Ising model on the hcp lattice, with J₁, J₁′, J₂, J₄′, J₅ and J₆

The infinite hcp lattice consists of the integer points (x, y, z) with x − y ≡ 0 mod 3 for even z and x − y ≡ 1 mod 3 for odd z, with metric R² = x² + xy + y² + 2z². Each site has a spin σ = ±1, and H = Σ J σᵢσⱼ, counting each pair once, with couplings labelled by symmetry class.

class | R² | example | pairs per site
1 | 3 | (0,0,0) to (1,1,0), Δz = 0 | 3
1′ | 3 | (0,0,0) to (1,0,1), Δz = ±1 | 3
2 | 6 | (0,0,0) to (0,2,1) | 3
4′ | 9 | (0,0,0) to (3,0,0), Δz = 0 | 3
5 | 11 | (0,0,0) to (1,1,2) | 6
6 | 12 | (0,0,0) to (2,2,0) | 3

Bound the ground-state energy per site, E₀, for (J₁, J₁′, J₂, J₄′, J₅, J₆) = (12, −8, 3, 11, −2, 5), (10, 6, 5, 1, −3, 3), (−3, −1, −2, 3, 1, 2) and (3, 2, 2, 1, −1, 1).

With spatial averages C = ⟨σᵢσⱼ⟩, the energy per site is E = 3J₁C₁ + 3J₁′C₁′ + 3J₂C₂ + 3J₄′C₄′ + 6J₅C₅ + 3J₆C₆. An inequality that holds in every state of a small cluster can be averaged over all the cluster's symmetry images. That makes it a linear constraint on these moments in any configuration, periodic or not. Below, a, b, c, … are the values on a cluster's sites, in order, and brackets give the classes of their pairs. Each step adds a constraint that the last optimum violates, and minimizes E again. The steps were picked from a wider search, with the final certificate known.

For (12, −8, 3, 11, −2, 5), E = 36C₁ − 24C₁′ + 9C₂ + 33C₄′ − 12C₅ + 15C₆. Term by term, E ≥ −129 at the moments (C₁, C₁′, C₂, C₄′, C₅, C₆) = (−1, 1, −1, −1, 1, −1).
On the equilateral triangle a (0,0,0), b (1,1,0), c (1,0,1) [ab in class 1; ac, bc in 1′], ⟨(a+b−c)²⟩ = 3 + 2C₁ − 4C₁′ ≥ 1, as the sum is odd, so L₁ = 1 + C₁ − 2C₁′ ≥ 0. It was −2 at the last optimum; now linear programming gives E ≥ −105 at (−1, 0, −1, −1, 1, −1).
On the equilateral triangle a (0,0,0), b (3,0,0), c (0,3,0) [all pairs in class 4′], (a+b+c)² ≥ 1 gives L₂ = 1 + 3C₄′ ≥ 0. It was −2; now E ≥ −83 at (−1, 0, −1, −1/3, 1, −1).
On (0,0,0), (1,1,0), (−1,2,0) [all pairs in class 1], (a+b+c)² ≥ 1 gives L₃ = 1 + 3C₁ ≥ 0. It was −2; now E ≥ −67 at (−1/3, 1/3, −1, −1/3, 1, −1).
On (4,−2,0), (0,0,0), (2,2,0) [all pairs in class 6], (a+b+c)² ≥ 1 gives L₄ = 1 + 3C₆ ≥ 0. It was −2; now E ≥ −57 at (−1/3, 1/3, −1, −1/3, 1, −1/3).
On (0,0,0), (3,0,0), (1,1,2) [ab in 4′; ac, bc in 5], (a+b−c)² ≥ 1 gives L₅ = 1 + C₄′ − 2C₅ ≥ 0. It was −4/3; now E ≥ −49 at (−1/3, 1/3, −1, −1/3, 1/3, −1/3).
On (0,0,0), (2,2,0), (0,2,1) [ac, bc in 2; ab in 6], (a+b+c)² ≥ 1 gives L₆ = 1 + 2C₂ + C₆ ≥ 0. It was −4/3; now E ≥ −43 at (−1/3, 1/3, −1/3, −1/3, 1/3, −1/3).
On a (2,−1,0), b (0,0,0), c (3,0,0), d (−1,2,0), e (2,2,0), f (0,3,0), g (1,1,2) [ab, ac, bd, ce, df, ef in 1; ad, ae, bc, bf, cf, de in 4′; ag, bg, cg, dg, eg, fg in 5; af, be, cd in 6], ⟨(a+b+c+d+e+f−g)²⟩ = 7 + 12C₁ + 12C₄′ − 12C₅ + 6C₆ ≥ 1, so L₇ = 1 + 2C₁ + 2C₄′ − 2C₅ + C₆ ≥ 0. It was −4/3; now E ≥ −35 at (−1/3, 1/3, −1/3, −1/3, −1/3, −1/3).
On the centred hexagon a (2,−1,0), b (0,0,0), c (3,0,0), d (1,1,0), e (−1,2,0), f (2,2,0), g (0,3,0) [ab, ac, ad, bd, be, cd, cf, de, df, dg, eg, fg in 1; ae, af, bc, bg, cg, ef in 4′; ag, bf, ce in 6], ⟨(a+b+c+d+e+f+g)²⟩ = 7 + 24C₁ + 12C₄′ + 6C₆ ≥ 1, so L₈ = 1 + 4C₁ + 2C₄′ + C₆ ≥ 0. It was −4/3; now E ≥ −31 at (0, 1/2, −1/3, −1/3, 0, −1/3).
On a (2,−1,0), b (0,0,0), c (2,2,0), d (1,0,1), e (0,2,1) [ab, de in 1; ad, bd in 1′; be, ce in 2; ae, cd in a further class 4, with R² = 9; ac in 4′; bc in 6], ⟨(a+b+c−d+e)²⟩ = 5 − 4C₁′ + 4C₂ + 2C₄′ + 2C₆ ≥ 1, so L₉ = 2 − 2C₁′ + 2C₂ + C₄′ + C₆ ≥ 0. It was −1/3; now E ≥ −59/2 at (0, 1/2, −1/6, −1/3, 0, −1/3).
The certificate is E + 59/2 = (15/2)L₁ + (11/4)L₂ + (1/8)L₄ + 6L₇ + (33/8)L₈ + (9/2)L₉, in which no term is negative. From above, a search of periodic cells suggests σ = −1 only where 4x − y ≡ 0, 1, 4, 6, 9, 10, 15, 19 mod 24 (16-site cell). Per cell 24 of 48, 12 of 48, 28 of 48, 32 of 48, 48 of 96 and 32 of 48 pairs are antiparallel, which matches the optimum, so E₀ = −59/2.
Relative to the ordering energy (a uniformly random configuration’s energy minus this one’s), 59/2, the gap went 337%, 256%, 181%, 127%, 93%, 66%, 46%, 19%, 5.1%, 0, and dropping one constraint reopens it to 32% (L₁), 19% (L₂), 0.85% (L₄), 14% (L₇), 19% (L₈) or 5.1% (L₉). For general couplings the multipliers are (−3J₁′ − 3J₂)/2 on L₁, (4J₄′ + 4J₅ − 2J₁ − J₁′ − 3J₂)/4 on L₂, (4J₅ + 8J₆ − 2J₁ − J₁′ − 5J₂)/8 on L₄, −3J₅ on L₇, (6J₁ + 3J₁′ + 3J₂ + 12J₅)/8 on L₈ and 3J₂/2 on L₉. Varying J₅ alone, the proof holds for −9/4 ≤ J₅ ≤ 0.

For (10, 6, 5, 1, −3, 3), E = 30C₁ + 18C₁′ + 15C₂ + 3C₄′ − 18C₅ + 9C₆. With L₁ to L₉, E ≥ −51 at (−1/3, −1, −1/3, 1, 1, −1/3).
On (0,0,0), (1,1,0), (0,2,1) [ab in 1; bc in 1′; ac in 2], (a+b+c)² ≥ 1 gives L₁₀ = 1 + C₁ + C₁′ + C₂ ≥ 0. It was −2/3; now E ≥ −41 at (−1/3, −1, 1/3, 1, 1, −1/3).
On (0,0,0), (2,2,0), (1,1,2) [ac, bc in 5; ab in 6], (a+b−c)² ≥ 1 gives L₁₁ = 1 − 2C₅ + C₆ ≥ 0. It was −4/3; now E ≥ −31 at (−1/3, −1, 1/3, 1/3, 2/3, 1/3).
On the sites of L₁, (a+b+c)² ≥ 1 gives L₁₂ = 1 + C₁ + 2C₁′ ≥ 0. It was −4/3; now E ≥ −29 at (−1/3, −1/3, −1/3, 1/3, 2/3, 1/3).
On (0,0,0), (−1,2,0), (1,1,2) [ab in 1; ac, bc in 5], (a+b−c)² ≥ 1 gives L₁₃ = 1 + C₁ − 2C₅ ≥ 0. It was −2/3, but (−1/3, −1/3, −1/3, 1/3, 1/3, −1/3) still reaches −29.
On a (0,0,0), b (1,1,0), c (−1,2,0), d (1,0,1), e (0,2,1) [ab, ac, bc, de in 1; ad, bd, be, ce in 1′; ae, cd in 2], ⟨(a+b+c+d+e)²⟩ = 5 + 8C₁ + 8C₁′ + 4C₂ ≥ 1, so L₁₄ = 1 + 2C₁ + 2C₁′ + C₂ ≥ 0. It was −2/3; now E ≥ −23 at (−1/3, 0, −1/3, 1/3, 1/3, −1/3).
On a (1,−2,0), b (2,−1,0), c (0,0,0), d (3,0,0), e (1,1,0), f (−1,2,0), g (1,0,1) [ab, ac, bc, bd, be, ce, cf, de, ef in 1; bg, cg, eg in 1′; ag, dg, fg in 2; ae, bf, cd in 4′; ad, af, df in 6], ⟨(a+b+c+d+e+f+g)²⟩ = 7 + 18C₁ + 6C₁′ + 6C₂ + 6C₄′ + 6C₆ ≥ 1, so L₁₅ = 1 + 3C₁ + C₁′ + C₂ + C₄′ + C₆ ≥ 0. It was −1/3; now E ≥ −22 at (−1/3, 0, −1/3, 2/3, 1/3, −1/3).
On a (0,0,0), b (1,1,0), c (−1,2,0), d (0,0,2), e (1,1,2) [ab, ac, bc, de in 1; ad, be in a further class 3, with R² = 8; ae, bd, cd, ce in 5], ⟨(a+b+c−d−e)²⟩ = 5 + 8C₁ − 8C₅ − 4C₃ ≥ 1, so 1 + 2C₁ − 2C₅ − C₃ ≥ 0. On a (0,0,0), b (2,−2,1), c (−2,0,1), d (0,2,1), e (0,0,2) [ab, ac, ad, be, ce, de in 2; ae in 3; bc, bd, cd in 6], ⟨(a+b+c+d+e)²⟩ = 5 + 12C₂ + 6C₆ + 2C₃ ≥ 1, so 2 + 6C₂ + 3C₆ + C₃ ≥ 0. Adding these two cancels C₃ and leaves L₁₆ = 3 + 2C₁ + 6C₂ − 2C₅ + 3C₆ ≥ 0. It was −4/3; now E ≥ −21 at (−1/3, −1/9, −1/9, 5/9, 1/3, −1/3).
The certificate is E + 21 = (15/4)L₁₁ + (9/2)L₁₃ + (15/2)L₁₄ + 3L₁₅ + (3/4)L₁₆. Take σ = −1 only at (0,0,0), (3,0,0), (2,2,0), (1,0,1), (4,0,1), (−1,1,1), (1,1,2), (4,1,2), (2,2,2), (−1,1,3), (0,2,3), (3,2,3), with periods (0,3,0), (6,−3,0), (0,0,4) (24-site cell). Per cell 48 of 72, 40 of 72, 40 of 72, 16 of 72, 48 of 144 and 48 of 72 pairs are antiparallel, which matches the optimum, so E₀ = −21.
Relative to the ordering energy, 21, the gap went 143%, 95%, 48%, 38%, 38%, 9.5%, 4.8%, 0, and dropping one constraint reopens it to 2.8% (L₁₁), 9.5% (L₁₃), 16% (L₁₄), 3.2% (L₁₅) or 4.8% (L₁₆). The simpler choice of σ = −1 only where 2x − z ≡ 0, 1, 3 mod 6 (6-site cell) has moments (−1/3, −1/9, −1/9, 1, 1/3, −1/3), so the certificate's nonzero term is L₁₅ = 4/9, and it lies 3·(4/9) = 4/3 above the lower bound.

For (−3, −1, −2, 3, 1, 2), E = −9C₁ − 3C₁′ − 6C₂ + 9C₄′ + 6C₅ + 6C₆. With L₁ to L₁₆, E ≥ −29 at (1, 1, 1, −1/3, −1, −1/3).
On (0,0,0), (1,1,0), (2,2,0) [ab, bc in 1; ac in 6], (a−b+c)² ≥ 1 gives L₁₇ = 1 − 2C₁ + C₆ ≥ 0. It was −4/3; now E ≥ −22 at (1/3, 2/3, 1, −1/3, −1, −1/3).
On (0,0,0), (1,0,1), (1,1,2) [ab, bc in 1′; ac in 5], (a−b+c)² ≥ 1 gives L₁₈ = 1 − 2C₁′ + C₅ ≥ 0. It was −4/3; now E ≥ −20 at (1/3, 0, 1, −1/3, −1, −1/3).
On a (0,0,0), b (3,0,0), c (1,1,0), d (0,3,0), e (1,1,2) [ac, bc, cd in 1; ce in 3; ab, ad, bd in 4′; ae, be, de in 5], ⟨(a+b−c+d+e)²⟩ = 5 − 6C₁ + 6C₄′ + 6C₅ − 2C₃ ≥ 1, so 2 − 3C₁ + 3C₄′ + 3C₅ − C₃ ≥ 0. On a (0,0,0), b (2,−2,1), c (−2,0,1), d (0,2,1), e (0,0,2) [ab, ac, ad, be, ce, de in 2; ae in 3; bc, bd, cd in 6], ⟨(b+c+d−a−e)²⟩ = 5 − 12C₂ + 6C₆ + 2C₃ ≥ 1, so 2 − 6C₂ + 3C₆ + C₃ ≥ 0. Adding these two cancels C₃ and leaves L₁₉ = 4 − 3C₁ − 6C₂ + 3C₄′ + 3C₅ + 3C₆ ≥ 0. It was −8; now E ≥ −12 at (1, 0, 0, −1/3, −1, 1).
On a (2,−1,0), b (0,0,0), c (3,0,0), d (1,1,0), e (−1,2,0), f (2,2,0), g (0,3,0), k (1,0,1), l (1,1,2), add these lines, whose means follow the arrows:
  −(ad + bd + cd + de + df + dg) → −6C₁
  −2(dk + kl) → −4C₁′
  ae + af + bc + bg + cg + ef → 6C₄′
  al + bl + cl + el + fl + gl → 6C₅
Over 2⁹ states the least sum is −6, so L₂₀ = 3 − 3C₁ − 2C₁′ + 3C₄′ + 3C₅ ≥ 0. It was −4; now E ≥ −21/2 at (1/3, 1/2, 1/6, −1/3, 0, −1/3).
The certificate is E + 21/2 = (5/4)L₂ + (3/8)L₄ + (15/8)L₁₇ + (3/4)L₁₈ + L₁₉ + (3/4)L₂₀. Take σ = −1 only where 2x − 2y − z ≡ 0, 1, 3, 6 mod 8 (8-site cell). Per cell 8 of 24, 6 of 24, 10 of 24, 16 of 24, 24 of 48 and 16 of 24 pairs are antiparallel, which matches the optimum, so E₀ = −21/2.
Relative to the ordering energy, 21/2, the gap went 176%, 110%, 90%, 14%, 0, and dropping one constraint reopens it to 4.8% (L₂), 4.8% (L₄), 14% (L₁₇), 1.6% (L₁₈), 59% (L₁₉) or 14% (L₂₀). As C₂ = 1/6 − (1/12)L₂ + (5/24)L₄ − (1/8)L₁₇ − (1/4)L₁₈ − (1/6)L₁₉ + (1/4)L₂₀, any configuration within ε of E₀ has 1/6 − (1/3)ε ≤ C₂ ≤ 1/6 + (5/9)ε.

For (3, 2, 2, 1, −1, 1), E = 9C₁ + 6C₁′ + 6C₂ + 3C₄′ − 6C₅ + 3C₆. With L₁ to L₂₀, E ≥ −7 at (0, −1/3, −1/3, 0, 1/2, 0).
On a (2,−1,0), b (0,0,0), c (3,0,0), d (1,1,0), e (−1,2,0), f (2,2,0), g (0,3,0), k (1,0,1), l (2,1,1), m (0,2,1), o (1,1,2), add:
  2(kl + km + lm) + ab + ac + ad + bd + be + cd + cf + de + df + dg + eg + fg → 18C₁
  2(dk + dl + dm + ko + lo + mo) + ak + bk + cl + em + fl + gm → 18C₁′
  al + bm + ck + ek + fm + gl → 6C₂
  ae + af + bc + bg + cg + ef → 6C₄′
  −2(ao + bo + co + eo + fo + go) → −12C₅
  ag + bf + ce → 3C₆
Over 2¹¹ states the least sum is −13, so L₂₁ = 13 + 18C₁ + 18C₁′ + 6C₂ + 6C₄′ − 12C₅ + 3C₆ ≥ 0. It was −1; now E ≥ −89/13 at (−1/13, −8/39, −17/39, −1/13, 6/13, 3/13).
On a (1,0,−1), b (2,1,−1), c (0,2,−1), d (2,−1,0), e (0,0,0), f (3,0,0), g (1,1,0), k (−1,2,0), l (2,2,0), m (0,3,0), o (3,−1,1), p (1,0,1), r (−1,1,1), s (2,1,1), t (0,2,1), u (1,3,1), v (1,1,2), add:
  2(df + ek + lm) + ab + ac + bc + de + dg + eg + fg + fl + gk + gl + gm + km + op + os + pr + ps + pt + rt + st + su + tu → 27C₁
  ad + ae + bf + bl + ck + cm + dp + ep + fs + gp + gs + gt + kt + ls + mt → 15C₁′
  2(ov + rv + uv) + af + ak + bd + bm + ce + cl + ds + et + fp + go + gr + gu + kp + lt + ms → 21C₂
  dk + dl + ef + em + fm + kl + ot + pu + rs → 9C₄′
  −(ao + ar + as + at + bo + bp + bt + bu + cp + cr + cs + cu + dv + ev + fv + kv + lv + mv) → −18C₅
  2(or + ou + ru) + dm + el + fk → 9C₆
Over 2¹⁷ states the least sum is −17, so L₂₂ = 17 + 27C₁ + 15C₁′ + 21C₂ + 9C₄′ − 18C₅ + 9C₆ ≥ 0. It was −55/13; now E ≥ −6 at (−1/6, −1/3, 0, 1/6, 1/3, −1/3).
The certificate is E + 6 = (1/8)L₄ + (1/8)L₂₁ + (1/4)L₂₂. Take σ = −1 only at (0,0,0), (0,3,0), (1,0,1), (4,0,1), (0,3,2), (0,6,2), (1,0,3), (4,0,3), with periods (1,1,2), (1,1,−2), (6,−6,0) (16-site cell). Per cell 20 of 48, 36 of 48, 28 of 48, 28 of 48, 32 of 96 and 32 of 48 pairs are antiparallel, and the moments are (1/6, −1/2, −1/6, −1/6, 1/3, −1/3), so E₀ = −6.
Relative to the ordering energy, 6, the gap went 17%, 14%, 0, and dropping one constraint reopens it to 2.1% (L₄), 2.4% (L₂₁) or 14% (L₂₂). The simpler choice of σ = −1 only where x + y + 3z ≡ 0, 1, 2 mod 6 (12-site cell) has moments (1/9, −5/9, −1/9, −1/3, 1/9, −1/3), so the certificate's nonzero term is L₂₂ = 4/3, and it lies (1/4)·(4/3) = 1/3 above the lower bound.

The searches whose results were kept took 2 s.